Raising a lower bound with T1 and T2 operators, a few at a time: 6 electrons in 5 orbitals of the anion [CH-]=C=N

The anion C₂H₂N⁻ (SMILES [CH-]=C=N, with its heavy atoms numbered from the left). Bond lengths in Å: C1–C2 1.24; C2–N 1.29; N–H5 1.03. We keep 6 electrons in 5 atom-centred combinations of RHF/6-31G* orbitals, and freeze the other 16. They are 1 = sp(N→H5), 2 = s(H5), 3 = p(C2), 4 = p(N), 5 = sp(C1).

Let a_p and b_p remove an up and a down electron from orbital p, and E_pq = a_p†a_q + b_p†b_q. Then H = Σ h_pq E_pq + ½ Σ (pq|rs) (E_pq E_rs − δ_qr E_ps) is defined by these rounded integrals, with h_pq = h_qp and (pq|rs) = (qp|rs) = (rs|pq). Any others are set to zero. That can drop small repulsion integrals, apart from their mean field, which we add to h. With that and the rounding, this H is only a model of the active space. Energies are in millihartree.
h11 = −2488, h22 = −1759, h33 = −1656, h44 = −2168, h55 = −1364, h12 = −427, h13 = −10, h14 = −12, h15 = −8, h23 = −4, h24 = −5, h25 = 1, h34 = −151, h35 = −125, h45 = 5
(11|11) = 916, (11|22) = 510, (11|33) = 342, (11|44) = 680, (11|55) = 202, (22|22) = 778, (22|33) = 249, (22|44) = 394, (22|55) = 165, (33|33) = 632, (33|44) = 352, (33|55) = 347, (44|44) = 673, (44|55) = 207, (55|55) = 606
(12|12) = 16, (13|13) = 2, (14|14) = 64, (24|24) = 5, (34|34) = 7, (35|35) = 8, (45|45) = 2
(11|12) = −5, (11|13) = 2, (11|14) = 2, (11|24) = 2, (11|34) = −12, (11|35) = −15, (11|45) = 15, (22|12) = 27, (22|14) = 2, (22|35) = −7, (22|45) = 3, (33|34) = −11, (33|35) = −15, (33|45) = 4, (44|12) = −14, (44|14) = 4, (44|24) = 2, (44|34) = −6, (44|35) = −15, (44|45) = 13, (55|13) = −3, (55|14) = 3, (55|15) = 2, (55|34) = −14, (55|35) = −11, (55|45) = 13
(12|34) = 2, (13|14) = −4, (14|15) = 2, (14|23) = 2, (14|24) = 3, (34|45) = −2, (35|45) = −2

E₀ is the lowest energy of this finite-basis H for 6 electrons with total spin 0. ⟨H⟩ is linear in the moments γ_pq = ⟨E_pq⟩ and Γ(pq|rs) = ⟨E_pq E_rs⟩ − δ_qr γ_ps, the spin-free one- and two-electron reduced density matrices (RDMs). As H is real, we can take the state to be real, with γ_pq = γ_qp and Γ(pq|rs) = Γ(rs|pq) = Γ(qp|sr). Minimizing ⟨H⟩ over all values of the moments that meet a chosen set of necessary conditions is a semidefinite program, and gives a lower bound (the variational 2-RDM method, or bootstrap).

Our operators are the excitations E_pq, the triplet excitations M_pq = √6 b_p†a_q, the singlet pairs S_pq = b_q a_p + b_p a_q, the triplet pairs T_pq = √6 a_q a_p, the hole pairs S† and T†, and c_p = √2 a_p and c†. The square roots only clear fractions. Averaging a state over all directions of its spin leaves γ and Γ unchanged, so we always do so, for trial states too. Then γ and Γ determine the averages of our operators' products, through ⟨a_p†a_q⟩ = γ_pq/2, ⟨a_p†b_r†b_s a_q⟩ = [2Γ(pq|rs) + Γ(ps|rq)]/6 and ⟨a_p†a_r†a_s a_q⟩ = [Γ(pq|rs) − Γ(ps|rq)]/6, and the same with a and b exchanged.

The N-representability conditions that we impose are:
- Sum rules, two for the number of electrons and one for the total spin: Σ γ_pp = 6, Σ_r Γ(pq|rr) = 5γ_pq and Σ_r Γ(pr|rq) = −γ_pq.
- The square O†O has ⟨O†O⟩ ≥ 0 for every real combination O of the operators in a chosen basis, so that their moment matrix ⟨A†B⟩ is positive semidefinite. It has a block for each type of operator, and the constant 1 counts as type E. Complete blocks give the P (S, T), Q (S†, T†) and G (E, M) conditions.

For a cubic operator O, the three-body terms cancel in the anticommutator {O†, O} = O†O + OO†, which we take as its square. So ⟨{O†, O}⟩ ≥ 0 is one more condition on the same moments (Erdahl). Cubic operators in the basis get blocks of their own, with entries ⟨{A†, B}⟩. The blocks Ec and Ma hold the products E_pq c_r (spin 1/2) and M_pq a_r (spin 3/2), and if complete they give the T2 condition. Sc and Ta hold S_pq c_r (spin 1/2) and T_pq a_r (spin 3/2), and give T1. Not all are independent, as S_pq c_r + S_qr c_p + S_rp c_q = 0.

This H is small enough to diagonalize, so we do that first. To make a trial state, we take the main kets of the exact lowest state, and optimize and round their amplitudes. This trial state, which we don't normalize, gives an upper bound. In its kets, pq creates the singlet pair a_p†b_q† + a_q†b_p†, and pp creates a_p†b_p†.
ψ = 500|12 44 55⟩ + 479|11 44 55⟩ + 370|12 35 44⟩ + 357|22 44 55⟩ + 346|11 34 55⟩ + 341|11 35 44⟩ + 331|12 34 55⟩ + 274|22 35 44⟩ − 223|11 33 45⟩ − 222|12 33 45⟩ + 202|22 34 55⟩ + 157|12 33 44⟩ + 146|11 33 55⟩ + 142|11 33 44⟩ − 140|22 33 45⟩ + 120|12 33 55⟩ + 119|22 33 44⟩ + 66|22 33 55⟩ + 16|14 23 55⟩ − 14|11 22 55⟩ − 12|11 22 35⟩ − 12|14 25 33⟩ + 8|13 44 55⟩ + 8|23 44 55⟩ − 7|11 25 44⟩ + 6|15 22 44⟩ − 6|33 44 55⟩ − 5|11 22 33⟩ − 5|11 25 34⟩ − 5|25 33 44⟩ − 4|14 33 55⟩ − 4|15 33 44⟩ − 4|24 33 55⟩ − 3|11 23 44⟩ − 3|11 24 55⟩ + 3|13 22 44⟩ + 3|15 22 34⟩ − 2|11 24 35⟩ + 2|13 25 44⟩
Its energy is U ≈ −7137.406, and its correlation energy, counted from the determinant of its most occupied natural orbitals, is 35. The orbitals hold 1.14, 0.86, 0.87, 1.61 and 1.52 electrons. By the gap we mean U minus the lower bound, and by a gain or loss a rise or fall of the lower bound. We also use E₀ to judge our progress and decide when to stop.

We start with every linear and quadratic operator in the basis. The bound is then −7138.589.

At each step we look for single operators or small groups that would rule out the current minimizer, and shortlist them, mainly by cheap estimates that use ψ. We try each candidate by solving again, and keep the one that raises the bound most per operator. Those that we show or work through are picked afterwards: the winner, and a sample that favours large gains and violations. Choices are made before rounding, and ties or very near ties are broken arbitrarily. Gains, losses and computed bounds follow from the rounded gaps, so a very small gain or loss shows as zero. Moments, matrix entries, weights and other diagnostics are each rounded from unrounded values, so they can disagree in the last digits, or show as zero when small. Numbers are computed in floating point unless they are called proved. Proved bounds are rounded outwards, and the windows between them come from the printed numbers, as do percentages. By the minimizer we mean the optimal moments, taken near their analytic centre if they aren't unique.

Step 1. The gap is 1.183. We try 22 candidates, and show 7.
The off-diagonal moments that lower the minimizer's energy most, relative to ψ, are Γ(14|14) = −0.014 (−0.009 in ψ; coefficient 64 in ⟨H⟩, counting every term with this moment), Γ(14|41) = −0.922 (−0.919 in ψ; coefficient 64 in ⟨H⟩) and Γ(24|24) = −0.018 (−0.011 in ψ; coefficient 5 in ⟨H⟩).
Gains from some candidates: M11a4 and M31a2 → 0.011; M31a2 → 0.005; M31a2 and M51a2 → 0.072; M33a4 and M53a4 → 0.014; S12c4 and S14c2 → 0.016; S14c2, S22c4 and S24c1 → 0.038; S14c2 and S24c1 → 0.016.
A larger group can help where its members can't. So when progress is slow, we may also add many of a block's operators at once, and repeatedly drop those that the certificate needs least. Of the groups along the way that are small enough for one step (never over 14) and keep over 15% of the gain that the pruning starts with, we take the one that gains most per operator. Blocks that are hardly violated or lack fewer than four operators are left out. A dash means that the operators added gain too little to be worth pruning, or that pruning left no such group. In block Ec the pruning starts from only 64 of the missing operators.
block | lowest eigenvalue if complete | missing operators | gain from all | group left by pruning | its gain | per operator
Ec | −0.0090 | 125 | 1.150 | E11c4, E12c4, E14c1, E14c2, E22c4, E24c2, E34c3, E35c3, E43c5, E44c3, E44c4, E44c5, E54c5, E55c4 | 0.272 | 0.019
Ma | −0.0079 | 50 | 1.055 | M11a2, M21a2, M31a2, M31a4, M32a4, M32a5, M41a3, M41a5, M42a3, M42a4, M51a2, M52a3, M52a4, M52a5 | 0.426 | 0.030
Sc | −0.010 | 50 | 0.899 | S11c3, S11c5, S14c2, S22c4, S24c1, S33c4, S33c5, S44c3, S44c5, S55c3, S55c4 | 0.308 | 0.028
We keep M31a2 and M51a2.

The dual solution is a certificate: it writes ⟨H⟩ as the bound plus nonnegative terms, such as weighted squares. A term's slack is its value in ψ, so the slacks add up to the gap and show where the bound, or ψ, falls short. In a tight certificate, an operator's square can therefore have a large weight only if the operator nearly annihilates ψ. A certificate's split into squares isn't unique, so squares that we quote in different places can come from different splits. If a square averages to −v at the minimizer, forcing it up to zero should raise the bound by about kv²/2, where k is its stiffness. A new operator often gains more than that, since it allows other squares too. One extra solve gives the stiffness of every square: 1/k = gᵀ(∇²Φ)⁻¹g, where g is the gradient of that average with respect to the independent moments, and Φ = −μ Σ log det is the interior-point solver's barrier, summed over the blocks and scalar inequalities, at the central path's point with μ = gap/200.

Step 2. The gap is 1.111. We try 33 candidates, and show 7.
Slack in each block or other part of the certificate, leaving out any that rounds to zero: E 0.62, M 0.12, S 0.06, S† 0.08, T† 0.13, Ma 0.10.
Terms with most slack, taking at most one from each block: the square of E41 + 0.9 E32 − 0.57 E52 + 0.47 E42 + … with weight 40 has 0.40; the square of T12† − 0.15 T34† − 0.1 T45† + … with weight 224 has 0.12; the square of M31a2 − 0.66 M51a2 with weight 49 has 0.10.
The minimizer has Γ(22|33) = 0.737 (0.732 in ψ). For A = M31a2, B = M51a2 and C = M21a4,
⟨{A†, A}⟩ = 3γ33 + Γ(11|22) − 2Γ(11|33) − Γ(12|21) − Γ(13|31) − 2Γ(22|33) − Γ(23|32) = 0.00056
⟨{A†, B}⟩ = 3γ35 − 2Γ(11|35) − Γ(13|51) − 2Γ(22|35) − Γ(23|52) = 0.00084, ⟨{B†, B}⟩ = 3γ55 + Γ(11|22) − 2Γ(11|55) − Γ(12|21) − Γ(15|51) − 2Γ(22|55) − Γ(25|52) = 0.0013
⟨{A†, C}⟩ = −3Γ(23|24) = 0.024, ⟨{B†, C}⟩ = −3Γ(24|25) = −0.013, ⟨{C†, C}⟩ = 3γ22 − 2Γ(11|22) + Γ(11|44) − Γ(12|21) − Γ(14|41) − 2Γ(22|44) − Γ(24|42) = 1.43
So O = A − 0.6B − 0.02C has ⟨{O†, O}⟩ = −0.00068, against 0.0018 in ψ.
Adding M21a4 would give the enlarged matrix the lowest eigenvalue −0.00052, whose eigenvector's square has stiffness 190000, which suggests a gain of 0.026. It gains 0.029.
Other candidates:
add | lowest eigenvector of the enlarged matrix | eigenvalue −v | eigenvector's square in ψ | k | kv²/2 | gain
M11a4 | 0.8 M31a2 − 0.5 M51a2 + 0.017 M11a4 | −0.00052 | 0.0011 | 280000 | 0.038 | 0.034
M11a4, M12a4, M21a4 | 0.8 M31a2 − 0.4 M51a2 − 0.4 M21a4 − 0.3 M12a4 + … | −0.0037 | 0.00091 | 7400 | 0.051 | 0.068
M12a4 | 0.8 M31a2 − 0.5 M51a2 + 0.01 M12a4 | −0.00010 | 0.0014 | 370000 | 0.002 | 0.005
M12a4, M21a4, M22a4 | 0.8 M31a2 − 0.5 M51a2 − 0.3 M21a4 − 0.3 M12a4 + … | −0.0033 | 0.00079 | 8000 | 0.044 | 0.067
M22a4 | 0.8 M31a2 − 0.5 M51a2 − 0.018 M22a4 | −0.00055 | 0.0012 | 270000 | 0.041 | 0.036
M52a4 | 0.8 M31a2 − 0.6 M51a2 − 0.009 M52a4 | −0.000072 | 0.0014 | 390000 | 0.001 | 0.003
We keep M22a4, which takes two electrons from s(H5) and p(N) and puts one into s(H5).

Step 3. The gap is 1.075. We try 53 candidates, and show 4.
Gains from some candidates: M12a4 and M21a4 → 0.031; M32a3, M41a4 and M42a4 → 0.023; M41a5 → 0.023; S11c2, S22c1 and S44c2 → 0.003.
We again add many operators at once and prune them. In block Ec the pruning starts from only 64 of the missing operators.
block | lowest eigenvalue if complete | missing operators | gain from all | group left by pruning | its gain | per operator
Ec | −0.0083 | 125 | 1.042 | – | – | –
Ma | −0.0078 | 47 | 0.947 | M11a2, M13a4, M21a2, M23a4, M31a4, M32a4, M32a5, M41a3, M41a5, M42a3, M42a4, M52a3, M52a4, M52a5 | 0.474 | 0.034
Sc | −0.0093 | 50 | 0.791 | S11c2, S11c3, S11c5, S14c2, S22c1, S22c4, S24c1, S33c4, S33c5, S44c2, S44c3, S44c5, S55c3, S55c4 | 0.273 | 0.020
We keep M11a2, M13a4, M21a2, M23a4, M31a4, M32a4, M32a5, M41a3, M41a5, M42a3, M42a4, M52a3, M52a4 and M52a5.

Step 4. The gap is 0.601. We try 38 candidates, and show 7.
Terms with most slack: the square of E22 + 0.79 E12 − 0.63 E11 − 1.34 + … with weight 218 has 0.09; the square of M42a4 + 0.69 M11a2 + 0.63 M32a4 − 0.61 M41a3 + … with weight 33 has 0.09; the square of T12† − 0.25 T34† − 0.07 T45† − 0.03 T35† + … with weight 145 has 0.07.
Off the diagonal, the energy is lowered most by Γ(14|14) = −0.012 (−0.009 in ψ; coefficient 64 in ⟨H⟩), Γ(14|41) = −0.9208 (−0.9188 in ψ; coefficient 64 in ⟨H⟩) and γ13 = 0.019 (0.015 in ψ; coefficient −20 in ⟨H⟩).
add | eigenvector | −v | in ψ | k | kv²/2 | gain
M14a5 | 0.6 M11a2 − 0.4 M32a4 − 0.3 M52a3 + 0.08 M14a5 + … | −0.00036 | 0.0010 | 64000 | 0.004 | 0.015
M23a5 | 0.6 M42a4 + 0.4 M32a4 − 0.4 M11a2 + 0.07 M23a5 + … | −0.00017 | 0.0015 | 110000 | 0.002 | 0.005
M24a5, M32a3, M42a5 | 0.5 M52a4 + 0.4 M42a5 + 0.4 M32a3 + 0.3 M41a3 + … | −0.0033 | 0.0012 | 8900 | 0.048 | 0.069
M31a3 | 0.6 M42a4 + 0.5 M32a4 − 0.3 M52a5 − 0.2 M31a3 + … | −0.0013 | 0.00032 | 77000 | 0.065 | 0.064
M32a3, M42a5, M51a3 | 0.6 M52a4 + 0.5 M42a5 + 0.3 M32a3 + 0.3 M41a3 + … | −0.0032 | 0.00044 | 8700 | 0.045 | 0.072
M41a4 | 0.5 M41a4 + 0.4 M32a4 + 0.3 M41a3 + 0.3 M42a3 + … | −0.0019 | 0.00027 | 33000 | 0.060 | 0.078
M42a5 | 0.5 M42a4 + 0.5 M52a5 − 0.4 M52a4 − 0.4 M42a5 + … | −0.0018 | 0.00056 | 16000 | 0.026 | 0.047
We keep M41a4, which takes two electrons from sp(N→H5) and p(N) and puts one into p(N). To see why M41a4 and M32a4 go together, note that M41a4|11 34 55⟩ = −M32a4|12 44 55⟩. These kets have amplitudes 346 and 500 in ψ, so they cancel in M41a4 + 0.69 M32a4. Its square averages to 0.38 in ψ, against 1.1 for M41a4 alone. The new certificate has M41a4 in the square of M41a4 + 0.96 M32a4 + 0.83 M42a4 − 0.74 M52a5 + …, with weight 15.

Step 5. The gap is 0.523. We try 37 candidates.
Slack by part: E 0.14, M 0.03, S 0.03, S† 0.04, T† 0.09, Ma 0.19.
As a check, we then solve for each operator not yet in block Ma, with these gains: M11a3 → 0.026; M11a4 → 0.016; M11a5 → 0.024; M12a3 → 0.034; M12a4 → 0.037; M12a5 → 0.008; M13a5 → 0.005; M14a5 → 0.016; M21a3 → 0.030; M21a4 → 0.032; M21a5 → 0.003; M22a3 → 0.026; M22a5 → 0.023; M23a5 → 0.009; M24a5 → 0.020; M31a3 → 0.024; M31a5 → 0.013; M32a3 → 0.000; M33a4 → 0.000; M33a5 → 0.001; M34a5 → 0.001; M41a2 → 0.010; M42a5 → 0.019; M43a4 → 0.001; M43a5 → 0.002; M44a5 → 0.001; M51a3 → 0.011; M51a4 → 0.009; M51a5 → 0.024; M53a4 → 0.001; M53a5 → 0.001; M54a5 → 0.001.
The best of these is also the best of our candidates. We keep M12a4, which takes two electrons from s(H5) and p(N) and puts one into sp(N→H5).

Step 6. The gap is 0.486. We try 36 candidates, and show 7.
For A = M31a2, B = M21a4, C = M12a4 and D = M22a4,
⟨{A†, A}⟩ = 3γ33 + Γ(11|22) − 2Γ(11|33) − Γ(12|21) − Γ(13|31) − 2Γ(22|33) − Γ(23|32) = 0.0007
⟨{A†, B}⟩ = −3Γ(23|24) = 0.0139, ⟨{B†, B}⟩ = 3γ22 − 2Γ(11|22) + Γ(11|44) − Γ(12|21) − Γ(14|41) − 2Γ(22|44) − Γ(24|42) = 1.4324
⟨{A†, C}⟩ = 3Γ(13|14) = −0.0033, ⟨{B†, C}⟩ = −3Γ(12|12) = −1.1758, ⟨{C†, C}⟩ = 3γ11 − 2Γ(11|22) − 2Γ(11|44) − Γ(12|21) − Γ(14|41) + Γ(22|44) − Γ(24|42) = 1.090
⟨{A†, D}⟩ = Γ(13|24) + 2Γ(14|23) = 0.0182, ⟨{B†, D}⟩ = −3Γ(12|22) + Γ(12|44) − Γ(14|42) = 1.139, ⟨{C†, D}⟩ = 3γ12 − 3Γ(12|22) − 2Γ(12|44) − Γ(14|42) = −0.641, ⟨{D†, D}⟩ = 3γ22 − 3Γ(22|22) − Γ(22|44) − 2Γ(24|42) = 1.70
So O = A − 0.33B − 0.3C + 0.1D has ⟨{O†, O}⟩ = −0.0013, against 0.0013 in ψ.
Adding M21a4 would give eigenvalue −0.0018 and stiffness 12000, so we expect 0.019. It gains 0.037.
Gains from other candidates: M21a3 → 0.019; M21a3 and M21a5 → 0.073; M22a3 → 0.007; M31a3 → 0.019; M41a2 → 0.009; M51a4 → 0.015.
We keep M21a4, which takes two electrons from sp(N→H5) and p(N) and puts one into s(H5). The new certificate has M21a4 in the square of M31a2 − 0.51 M51a2 − 0.13 M41a4 − 0.1 M21a4 + …, with weight 68.

Step 7. The gap is 0.449. We try 35 candidates, and show 7.
Terms with most slack: the square of E22 + 0.91 E12 − 0.89 E11 − 1.24 + … with weight 161 has 0.09; the square of T12† − 0.19 T34† − 0.03 T45† + … with weight 139 has 0.08; the square of M11a2 + 0.7 M21a2 − 0.56 M41a3 + 0.48 M42a4 + … with weight 44 has 0.07.
add | eigenvector | −v | in ψ | k | kv²/2 | gain
M13a5 | 0.4 M52a3 + 0.4 M52a5 − 0.4 M41a3 + 0.08 M13a5 + … | −0.00021 | 0.00057 | 61000 | 0.001 | 0.008
M14a5 | 0.4 M52a3 + 0.4 M32a4 + 0.4 M32a5 − 0.08 M14a5 + … | −0.00040 | 0.00072 | 53000 | 0.004 | 0.016
M21a3 | 0.7 M21a2 − 0.4 M11a2 + 0.3 M31a2 + 0.04 M21a3 + … | −0.00064 | 0.00027 | 26000 | 0.005 | 0.014
M21a3, M21a5, M41a2 | 0.6 M41a2 − 0.6 M51a2 − 0.3 M22a4 + 0.2 M31a2 + … | −0.0025 | 0.0014 | 16000 | 0.050 | 0.074
M23a5, M24a5 | 0.4 M41a3 − 0.4 M52a3 − 0.3 M42a4 − 0.3 M32a5 + … | −0.0022 | 0.0023 | 12000 | 0.029 | 0.052
M24a5 | 0.5 M42a4 + 0.4 M32a4 − 0.3 M41a3 + 0.1 M24a5 + … | −0.0013 | 0.0020 | 9600 | 0.008 | 0.027
M42a5 | 0.5 M42a4 + 0.5 M52a5 − 0.4 M52a4 − 0.3 M42a5 + … | −0.0011 | 0.00049 | 18000 | 0.011 | 0.027
We keep M24a5, which takes two electrons from p(N) and sp(C1) and puts one into s(H5).

Step 8. The gap is 0.422. We try 32 candidates, and show 6.
add | eigenvector | −v | in ψ | k | kv²/2 | gain
M12a5 | 0.7 M21a2 − 0.5 M11a2 + 0.3 M51a2 − 0.03 M12a5 + … | −0.00057 | 0.00041 | 25000 | 0.004 | 0.007
M13a5 | 0.4 M52a3 + 0.4 M32a5 + 0.3 M32a4 + 0.3 M13a5 + … | −0.0020 | 0.0010 | 5500 | 0.011 | 0.035
M14a5 | 0.5 M42a4 + 0.4 M23a4 + 0.4 M13a4 + 0.3 M14a5 + … | −0.0019 | 0.00053 | 15000 | 0.027 | 0.074
M22a3 | 0.7 M21a2 − 0.5 M11a2 − 0.3 M32a5 + 0.03 M22a3 + … | −0.00054 | 0.00031 | 24000 | 0.003 | 0.007
M23a5 | 0.5 M52a3 + 0.4 M32a5 + 0.4 M52a5 − 0.3 M23a5 + … | −0.0020 | 0.0019 | 3700 | 0.007 | 0.025
M42a5 | 0.5 M42a4 + 0.5 M52a5 − 0.4 M52a4 − 0.3 M42a5 + … | −0.0012 | 0.00051 | 17000 | 0.012 | 0.027
We keep M14a5, which takes two electrons from p(N) and sp(C1) and puts one into sp(N→H5). The new certificate has M14a5 in the square of M11a2 + 0.64 M21a2 + 0.46 M42a4 + 0.16 M24a5 + 0.15 M14a5 + …, with weight 69, and its cross terms with M14a5 supply −6.9 of the coefficient −28 of Γ(12|44) in ⟨H⟩.

Step 9. The gap is 0.348. We try 32 candidates, and show 9.
For A = S22c1, B = S11c2 and C = S44c2,
⟨{A†, A}⟩ = 8 − 4γ11 − 8γ22 + 4Γ(11|22) + 4Γ(22|22) = 0.00130
⟨{A†, B}⟩ = 4γ12 − 4Γ(11|12) − 4Γ(12|22) = −0.00023, ⟨{B†, B}⟩ = 8 − 8γ11 − 4γ22 + 4Γ(11|11) + 4Γ(11|22) = 0.0017
⟨{A†, C}⟩ = −4Γ(14|24) = −0.049, ⟨{B†, C}⟩ = 4Γ(14|14) = −0.039, ⟨{C†, C}⟩ = 8 − 4γ22 − 8γ44 + 4Γ(22|44) + 4Γ(44|44) = 2.34
So O = A + 0.7B + 0.03C has ⟨{O†, O}⟩ = −0.00066, against 0.0011 in ψ.
Adding S11c2, S22c1 and S44c2 would give eigenvalue −0.00047 and stiffness 7500, so we expect 0.001. They gain 0.001.
Other candidates:
add | eigenvector | −v | in ψ | k | kv²/2 | gain
M11a5 | 0.4 M51a2 + 0.4 M21a2 − 0.4 M52a3 − 0.02 M11a5 + … | −0.00033 | 0.00060 | 32000 | 0.002 | 0.009
M12a3 | 0.6 M31a2 − 0.4 M52a3 − 0.3 M32a5 − 0.04 M12a3 + … | −0.00028 | 0.00020 | 140000 | 0.005 | 0.014
M13a5 | 0.5 M52a3 + 0.4 M32a5 + 0.4 M52a5 + 0.3 M13a5 + … | −0.0016 | 0.0014 | 3400 | 0.004 | 0.009
M22a3 | 0.5 M52a3 + 0.4 M52a5 + 0.4 M32a5 − 0.023 M22a3 + … | −0.00017 | 0.00023 | 150000 | 0.002 | 0.007
M31a5 | 0.5 M11a2 − 0.5 M31a2 − 0.4 M51a2 − 0.07 M31a5 + … | −0.00018 | 0.00066 | 71000 | 0.001 | 0.009
M41a2 | 0.8 M41a2 − 0.3 M51a2 − 0.3 M21a2 − 0.2 M11a2 + … | −0.0015 | 0.00029 | 10000 | 0.011 | 0.017
M42a5 | 0.5 M52a5 − 0.4 M52a4 + 0.4 M42a4 − 0.3 M42a5 + … | −0.00091 | 0.00034 | 36000 | 0.015 | 0.040
M51a4 | 0.4 M11a2 + 0.4 M41a4 + 0.3 M31a2 − 0.2 M51a4 + … | −0.00056 | 0.00028 | 78000 | 0.012 | 0.027
We keep M42a5, which takes two electrons from s(H5) and sp(C1) and puts one into p(N).

Step 10. The gap is 0.308. We try 30 candidates, and show 8.
Terms with most slack: the square of E22 + 0.85 E12 − 0.77 E11 − 1.27 + … with weight 183 has 0.08; the square of T12† − 0.27 T34† − 0.2 T45† + 0.09 T35† + … with weight 134 has 0.045; the square of M11a2 + 0.76 M31a2 + 0.74 M21a2 − 0.58 M51a2 + … with weight 37 has 0.031.
The minimizer has Γ(24|42) = −0.6842 (−0.6872 in ψ; coefficient 5 in ⟨H⟩). For A = M41a2, B = M42a5 and C = M21a4,
⟨{A†, A}⟩ = 3γ44 + Γ(11|22) − 2Γ(11|44) − Γ(12|21) − Γ(14|41) − 2Γ(22|44) − Γ(24|42) = 0.00105
⟨{A†, B}⟩ = Γ(12|25) + Γ(14|45) − Γ(15|22) + 2Γ(15|44) = −0.0248, ⟨{B†, B}⟩ = 3γ44 − 2Γ(22|44) + Γ(22|55) − Γ(24|42) − Γ(25|52) − 2Γ(44|55) − Γ(45|54) = 0.92
⟨{A†, C}⟩ = −3Γ(24|24) = 0.035, ⟨{B†, C}⟩ = 0, ⟨{C†, C}⟩ = 3γ22 − 2Γ(11|22) + Γ(11|44) − Γ(12|21) − Γ(14|41) − 2Γ(22|44) − Γ(24|42) = 1.43
So O = A + 0.03B − 0.02C has ⟨{O†, O}⟩ = −0.00044, against 0.00052 in ψ.
Adding M41a2 would give eigenvalue −0.0015 and stiffness 15000, so we expect 0.017. It gains 0.023.
Other candidates:
add | eigenvector | −v | in ψ | k | kv²/2 | gain
M11a3 | 0.5 M21a2 − 0.4 M52a5 − 0.3 M52a3 − 0.03 M11a3 + … | −0.00022 | 0.00029 | 46000 | 0.001 | 0.005
M11a4 | 0.5 M11a4 + 0.4 M22a4 − 0.4 M52a5 − 0.2 M51a2 + … | −0.00059 | 0.00036 | 18000 | 0.003 | 0.004
M13a5, M23a5 | 0.6 M13a5 + 0.4 M23a5 − 0.3 M14a5 + 0.3 M52a3 + … | −0.0016 | 0.00043 | 9000 | 0.012 | 0.032
M23a5 | 0.5 M52a5 + 0.4 M52a3 − 0.4 M41a3 − 0.1 M23a5 + … | −0.00035 | 0.00038 | 11000 | 0.001 | 0.003
M31a3 | 0.4 M31a2 + 0.4 M41a3 + 0.4 M41a4 + 0.2 M31a3 + … | −0.00026 | 0.00038 | 68000 | 0.002 | 0.004
M31a5 | 0.4 M41a3 − 0.4 M11a2 − 0.4 M42a4 + 0.08 M31a5 + … | −0.00020 | 0.00042 | 160000 | 0.003 | 0.008
M51a3 | 0.5 M11a2 + 0.4 M42a4 + 0.3 M21a2 + 0.09 M51a3 + … | −0.00017 | 0.00034 | 200000 | 0.003 | 0.007
We keep M41a2, which takes two electrons from sp(N→H5) and s(H5) and puts one into p(N).

Step 11. The gap is 0.285. We try 31 candidates.
As a check, we then solve for each operator not yet in block Ma, with these gains: M11a3 → 0.005; M11a4 → 0.002; M11a5 → 0.005; M12a3 → 0.009; M12a5 → 0.005; M13a5 → 0.002; M21a3 → 0.006; M21a5 → 0.006; M22a3 → 0.004; M22a5 → 0.005; M23a5 → 0.003; M31a3 → 0.004; M31a5 → 0.012; M32a3 → 0.000; M33a4 → 0.002; M33a5 → 0.001; M34a5 → 0.002; M43a4 → 0.001; M43a5 → 0.002; M44a5 → 0.001; M51a3 → 0.011; M51a4 → 0.005; M51a5 → 0.004; M53a4 → 0.002; M53a5 → 0.001; M54a5 → 0.002.
The best of these is also the best of our candidates. We keep M31a5, which takes two electrons from sp(N→H5) and sp(C1) and puts one into p(C2).

In tables, O combines the new operators, and perhaps some already in the basis, so that its square has a negative average at the minimizer.

Steps 12 to 16, showing only what we keep:
step | gap | add | O | ⟨{O†, O}⟩ | in ψ | gain
12 | 0.273 | M12a5, M21a5 | (no short one found with round coefficients and a sizeable violation) | – | – | 0.021
13 | 0.252 | M13a5, M23a5 | M13a5 + 0.76 M23a5 − 0.52 M14a5 − 0.45 M24a5 − 0.09 M12a5 − 0.05 M21a5 | −0.0010 | 0.0013 | 0.029
14 | 0.223 | M12a3, M21a3, M22a3, M22a5 | (no short one found with round coefficients and a sizeable violation) | – | – | 0.043
15 | 0.180 | M31a3 | (no short one found with round coefficients and a sizeable violation) | – | – | 0.014
16 | 0.166 | M51a4 | (no short one found with round coefficients and a sizeable violation) | – | – | 0.007

Step 17. The gap is 0.159. We try 20 candidates, and show 4.
Slack by part: E 0.070, M 0.012, S† 0.011, T† 0.008, Ma 0.058.
Terms with most slack: the square of E22 + 0.79 E12 − 0.64 E11 − 1.63 + … with weight 162 has 0.067; the square of M13a5 + 0.9 M32a4 + 0.84 M11a2 + 0.78 M23a5 + … with weight 16 has 0.021.
Gains from some candidates: M11a3 and M11a5 → 0.006; M33a4, M43a5 and M44a5 → 0.008; M51a3 → 0.002; M53a5 → 0.000.
We again add many operators at once and prune them. In block Ec the pruning starts from only 64 of the missing operators.
block | lowest eigenvalue if complete | missing operators | gain from all | group left by pruning | its gain | per operator
Ec | −0.0011 | 125 | 0.126 | – | – | –
Ma | −0.00059 | 15 | 0.031 | M33a5, M43a5, M44a5, M53a4 | 0.021 | 0.0053
Sc | −0.00089 | 50 | 0.034 | – | – | –
We keep M33a5, M43a5, M44a5 and M53a4.

Steps 18 and 19, showing only what we keep:
step | gap | add | O | ⟨{O†, O}⟩ | in ψ | gain
18 | 0.138 | M53a5 | (no short one found with round coefficients and a sizeable violation) | – | – | 0.004
19 | 0.134 | M34a5 | (no short one found with round coefficients and a sizeable violation) | – | – | 0.003

At step 19 we also tried adding many operators at once and pruning them, but got no better small group. With 41 operators added, the bound is −7137.537 and the gap is 0.131. We stop here, after trying two more steps and undoing them, because they gain little per operator. The first one's best candidate, M11a3, would gain only 0.002. Adding many operators at once and pruning them gives no better small group.

To judge what completing one block would gain, we can add up kv²/2 over the negative eigenvectors that it would have at the last minimizer:
block | lowest eigenvalue | Σ kv²/2 | gain
Ec | −0.0010 | 0.059 | 0.098
Ma | −0.000071 | 0.001 | 0.003
Sc | −0.00037 | 0.010 | 0.011
Ta | 0 | 0 | 0.000
Completing every cubic block would leave a gap of 0.033.

To see which of the first 18 choices still matter, we take each out of the final basis in turn:
operators | gain when added | loss if removed now
M31a2, M51a2 | 0.072 | 0.113
M22a4 | 0.036 | 0.037
M11a2, M13a4, M21a2, M23a4, M31a4, M32a4, M32a5, M41a3, M41a5, M42a3, M42a4, M52a3, M52a4, M52a5 | 0.474 | 0.278
M41a4 | 0.078 | 0.001
M12a4 | 0.037 | 0.058
M21a4 | 0.037 | 0.062
M24a5 | 0.027 | 0.001
M14a5 | 0.074 | 0.001
M42a5 | 0.040 | 0.002
M41a2 | 0.023 | 0.042
M31a5 | 0.012 | 0.001
M12a5, M21a5 | 0.021 | 0.038
M13a5, M23a5 | 0.029 | 0.002
M12a3, M21a3, M22a3, M22a5 | 0.043 | 0.053
M31a3 | 0.014 | 0.004
M51a4 | 0.007 | 0.004
M33a5, M43a5, M44a5, M53a4 | 0.021 | 0.028
M53a5 | 0.004 | 0.006

A cheaper search takes the candidate with the highest score per operator at each step, without trying the others. Let −v be the lowest eigenvalue that the candidate's block would have at the minimizer, and s the average in ψ of that eigenvector's square. To offset the factors √6, we divide the violations in blocks Ma and Ta by 1.5 before comparing them. From the same start, each score picks up to 17 operators, and stops sooner if it finds no candidate that fits. These are its picks, and the gap after each:
By the violation v: S11c4, S14c2, S22c4 and S24c1 → 1.133; S33c4, S35c4, S44c3 and S44c5 → 1.026; S55c4 → 0.931; S11c3 and S22c3 → 0.826; S11c5 → 0.751; S25c1 → 0.725; S13c2 and S23c1 → 0.589; S15c2 → 0.551; S33c1 → 0.486.
By the relative violation v/(v + s): M31a2 → 1.178; M51a2 → 1.111; M22a4 → 1.075; M12a4 and M21a4 → 1.044; M11a4 → 1.022; M51a4 → 1.009; M41a2 → 1.004; M51a5 → 0.982; M43a4 and M44a5 → 0.813; M53a5 → 0.803; M11a3 and M21a3 → 0.611; M43a5 → 0.569; M33a4 → 0.546; M34a5 → 0.516.
By their product v²/(v + s): S11c4, S14c2, S22c4 and S24c1 → 1.133; S33c4, S35c4, S44c3 and S44c5 → 1.026; S55c4 → 0.931; S11c3 and S22c3 → 0.826; S23c1 → 0.775; S11c5 and S25c1 → 0.665; S13c2 → 0.589; S15c2 and S33c1 → 0.486.
By the estimate kv²/2, capped at gap × v/(v + s): M21a4, M41a2, M43a4 and M44a5 → 1.068; M11a4, M12a4 and M31a2 → 0.986; M51a2 → 0.932; M22a4 → 0.896; M11a3 and M21a3 → 0.732; M42a5 → 0.629; M43a5 → 0.571; M22a5 → 0.504; M41a5 → 0.483; M32a4 → 0.469; M12a5 → 0.453.
The search above, which also added many operators at once and pruned them, left 0.601 after 17 operators.

The sum-of-squares certificate for the conditions that we chose, rounded to rational numbers and verified in exact arithmetic, proves E₀ ≥ −7137.538. These are some of its main squares:
weight | operator | slack
94 | M11a2 + 0.57 M21a2 − 0.16 M52a5 − 0.15 M52a3 + … | 0.004
86 | M31a2 − 0.62 M51a2 + 0.6 M43a5 − 0.32 M12a4 + … | 0.010
59 | M41a2 + 0.6 M53a5 + 0.56 M21a3 − 0.4 M21a5 + … | 0.011
34 | M43a5 − 0.68 M53a4 + 0.62 M51a2 + 0.24 M33a5 + … | 0.004
31 | M42a4 + 0.63 M32a4 − 0.41 M41a3 + 0.36 M42a3 + … | 0.003
16 | M41a4 + 0.6 M52a3 + 0.53 M32a5 + 0.51 M31a3 + … | 0.003
Note that M43a5|12 33 55⟩ = −M33a5|12 34 55⟩. These kets have amplitudes 120 and 331 in ψ, so they cancel in M43a5 + 0.36 M33a5. Its square averages to 0.0023 in ψ, against 0.11 for M43a5 alone.
Note that (M42a4)†|11 34 55⟩ = (M41a3)†|12 44 55⟩. These kets have amplitudes 346 and 500 in ψ, so they cancel in the adjoint of M42a4 − 0.69 M41a3. Its square averages to 0.36 in ψ, against 1.0 for M42a4 alone.

With the trial state, we have proved −7137.538 ≤ E₀ ≤ −7137.406, a window of 0.132, or 0.38% of ψ's correlation energy. Our earlier diagonalization gave E₀ ≈ −7137.429, so the lower bound is off by 0.109 and the upper by 0.023.